Ising model on the maple-leaf lattice: how to share the energy among clusters

The infinite maple-leaf lattice consists of the integer points (x, y) with x + 3y not divisible by 7, with metric R² = x² + xy + y². Each site has a spin σ = ±1, and H = Σ J σᵢσⱼ, counting each pair once, with couplings labelled by symmetry class.

class | R² | example | pairs per site
1 | 1 | (1,0) to (2,0) | 1
1′ | 1 | (1,0) to (0,1) | 1
1″ | 1 | (0,1) to (1,1) | 1/2

Bound the ground-state energy per site, E₀, for (J₁, J₁′, J₁″) = (3, 2, 3), (5, −2, 1) and (4, 1, 4).

With spatial averages C = ⟨σᵢσⱼ⟩, the energy per site is E = J₁C₁ + J₁′C₁′ + (1/2)J₁″C₁″. If a cluster's energy ε averages to E over its symmetry images, then E₀ ≥ min ε. Equal shares divide each coefficient by the number of such terms in the cluster. Optimized shares, from a linear program, move weight between terms that are congruent under the lattice's symmetries. Consistent marginals also allow differences of congruent products that are not in H, which average to zero too. Every bound is checked exactly on all states. The clusters need not be nested, and a site's letter also stands for its value.

sites | cluster | terms in C₁, C₁′, C₁″ | states up to symmetry
4 | a (1,0), b (0,1), c (1,1), d (0,2) | 2, 2, 1 | 10
6 | a (2,−1), b (1,0), c (2,0), d (0,1), e (1,1), f (2,1) | 3, 3, 3 | 24
9 | a (1,−1), b (2,−1), c (1,0), d (2,0), e (3,0), f (0,1), g (1,1), k (2,1), l (0,2) | 6, 6, 3 | 176
12 | a (2,0), b (0,1), c (1,1), d (2,1), e (3,1), f (0,2), g (2,2), k (−1,3), l (0,3), m (1,3), o (2,3), p (0,4) | 6, 6, 6 | 700

The 6-site cluster can be checked by hand. The table below lists its states up to symmetry and a flip of all spins, with their sums of the terms in C₁, C₁′, C₁″, and their energies.
For (3, 2, 3), equal shares for (C₁, C₁′, C₁″) are (1, 2/3, 1/2), which gives ε₁ ≥ −5/2.
For (5, −2, 1), equal shares are (5/3, −2/3, 1/6), which gives ε₂ ≥ −23/6.
For (4, 1, 4), equal shares are (4/3, 1/3, 2/3), which gives ε₃ ≥ −3.

abcdef | sums of its terms | 6ε₁ | 6ε₂ | 3ε₃
++++++ | 3, 3, 3 | 39 | 21 | 21
+++++− | 3, 1, 1 | 25 | 27 | 15
++++−+ | −1, 1, 1 | 1 | −13 | −1
++++−− | −1, 3, −1 | 3 | −23 | −3
+++−+− | 3, −1, −1 | 11 | 33 | 9
+++−−+ | −1, −1, 3 | −1 | −3 | 1
+++−−− | −1, 1, 1 | 1 | −13 | −1
++−+−+ | −1, −1, −1 | −13 | −7 | −7
++−−++ | −1, −1, −1 | −13 | −7 | −7
++−−+− | −1, −3, 1 | −15 | 3 | −5
+−++−− | −1, 1, −3 | −11 | −17 | −9
+−−+−+ | 3, −3, −3 | −3 | 39 | 3

For (3, 2, 3), take σ = −1 only where 2x − y ≡ 1, 2, 5, 6, 10, 11 mod 14 (12-site cell). Its moments (C₁, C₁′, C₁″) are (−1/3, −1, 1/3), so E₀ ≤ −5/2. The table gives a lowest state of each cluster under equal shares, and its lower bounds. Gaps, in brackets, are relative to the ordering energy (a uniformly random configuration’s energy minus this one’s), 5/2. Consistent marginals gain nothing over optimized shares on these clusters. An entry “same” repeats the bound to its left.

sites | lowest state | equal | optimized
4 | +−−+ | −7/2 (40%) | same
6 | ++−−+− | −5/2 | same
9 | +−++−−−++ | −17/6 (13%) | −5/2
12 | +−−+−+−+−++− | −7/2 (40%) | same

So E₀ = −5/2. On 9 sites equal shares pick +−++−−−++, which, averaged over the cluster's symmetries, gives ⟨bd⟩ = −1 but ⟨ac⟩ = −1/3, although these are congruent.

For (5, −2, 1), take σ = −1 only where 2x − y ≡ 1, 2, 3, 11, 12, 13 mod 14 (12-site cell). Its moments are (−1/3, 1, −1/3), so E₀ ≤ −23/6. Gaps, in brackets, are relative to the ordering energy, 23/6. Consistent marginals gain nothing over optimized shares on these clusters.

sites | lowest state | equal | optimized
4 | ++−− | −15/2 (96%) | same
6 | ++++−− | −23/6 | same
9 | +−++++−−− | −31/6 (35%) | −23/6
12 | ++−−+−−+−−++ | −15/2 (96%) | same

So E₀ = −23/6. On 9 sites equal shares pick +−++++−−−, which gives ⟨cd⟩ = −1/3 but ⟨ab⟩ = −1.

For (4, 1, 4), take σ = −1 only where 2x − y ≡ 2, 3, 6 mod 7 (6-site cell). Its moments are (−1/3, 1/3, −1), so E₀ ≤ −3. Gaps, in brackets, are relative to the ordering energy, 3. Consistent marginals gain nothing over optimized shares on these clusters.

sites | lowest state | equal | optimized
4 | ++−− | −5 (67%) | same
6 | +−++−− | −3 | same
9 | +−++++−−− | −4 (33%) | −3
12 | ++−−+−−+−−++ | −5 (67%) | same

So E₀ = −3.

The linear programs for the two largest clusters took 0.07 s on 9 sites and 0.2 s on 12 sites.